Temple and Schur bounds for Fe₄ as a sulfide-bridged cubane

Sites 1, 3 are Fe³⁺ (s = 5/2); sites 2, 4 are Fe²⁺ (s = 2). H = Σ J Sᵢ·Sⱼ over 6 bonds (model values, cm⁻¹):
J = 250 on 1–2, 1–4, 3–4
J = 220 on 2–3
J = 200 on 1–3
J = 50 on 2–4
Bound E(S), the lowest energy of total spin S, and find the ground state's spin.

Bounds are rounded outwards (lower ones down, upper ones up), and the squared elements w and the terms of Schur's sum are rounded up. Errors and differences come from the printed numbers.

With S(…) summing spins, H is H₀ = 200 S₁·S₃ + 50 S₂·S₄ + 250 S(1,3)·S(2,4) plus V = −30 S₂·S₃. If S(1,3) and S(2,4) have spins a and b, H₀ has Kambe's levels ε = −25 a(a+1) − 100 b(b+1) + 125 S(S+1) − 2050. Also −30 S₂·S₃ ≥ −30×2×(5/2) = −150.

By Weyl, a sector's nth level is at least its nth ε − 150; ρ is this bound for n = 2. Its first Kambe state has ⟨H⟩ = η ≥ E, where each bond of V adds J × projection factors × the dot product of the groups it joins. V's squared elements w to other states follow from 6j symbols, and only nonzero ones are listed. Temple gives E ≥ η − Σw/(ρ − η) if η < ρ. The Schur complement gives E ≥ L if L < ρ and Σ w/(ε − 150 − L) ≤ η − L.

S = 0, 5 multiplets: (a, b) = (4, 4) at ε = −4550, (3, 3) at −3550, (2, 2) at −2800, (1, 1) at −2300, …
  η = −4550 − 30×(1/2)×(1/2)×(−20) = −4400, and ρ = −3700.
  To (3, 3) at −3550: w = 30²×20/7 < 2572
  Temple: E ≥ −4400 − 2572/700 ≥ −4403.68.
  Schur: L = −4403.66 works, as 2572/703.66 ≤ 3.656 ≤ 3.66.

S = 1, 13 multiplets: (a, b) = (5, 4) at ε = −4550, (4, 4) at −4300, (3, 4) at −4100, (4, 3) at −3500, …
  η = −4550 − 30×(1/2)×(1/2)×(−24) = −4370, and ρ = −4450.
  To (4, 4) at −4300: w = 30²×11/36 = 275
  To (4, 3) at −3500: w = 30²×55/36 = 1375
  Temple fails, as η ≥ ρ.
  Schur: L = −4453.37 works, as 275/3.37 + 1375/803.37 ≤ 81.603 + 1.712 = 83.315 ≤ 83.37.

Diagonalization certifies −4402.7387 ≤ E(0) ≤ −4402.7386. Errors from that upper end, relative to η − E ≈ −4400 + 4402.7386 = 2.7386, with Schur and Ritz keeping the lowest Kambe states exactly:
  Weyl: ≥ −4700 (10855%)
  Temple: ≥ −4403.68 (34%)
  1 state: ≥ −4403.66 (34%), ≤ −4400 (100%)
  2 states: ≥ −4402.7402 (0.058%), ≤ −4402.727 (0.42%)
  3 states: ≥ −4402.7387 (<0.01%), ≤ −4402.7386 (<0.01%)
Second-order perturbation theory, −4400 − 2572/1000 ≈ −4402.57, is too high by 6.2% of η − E.

For other spins Weyl gives E(2) ≥ −4200 from (5, 4), E(3) ≥ −3450 from (5, 4), E(4) ≥ −2450 from (5, 4), and no less for the rest. That leaves S = 0 and 1 open. With every sector diagonalized, E(0) ≤ −4402.7386 and any other spin has E ≥ −4372.809, so 0 is lowest, by at least 29.9296 cm⁻¹.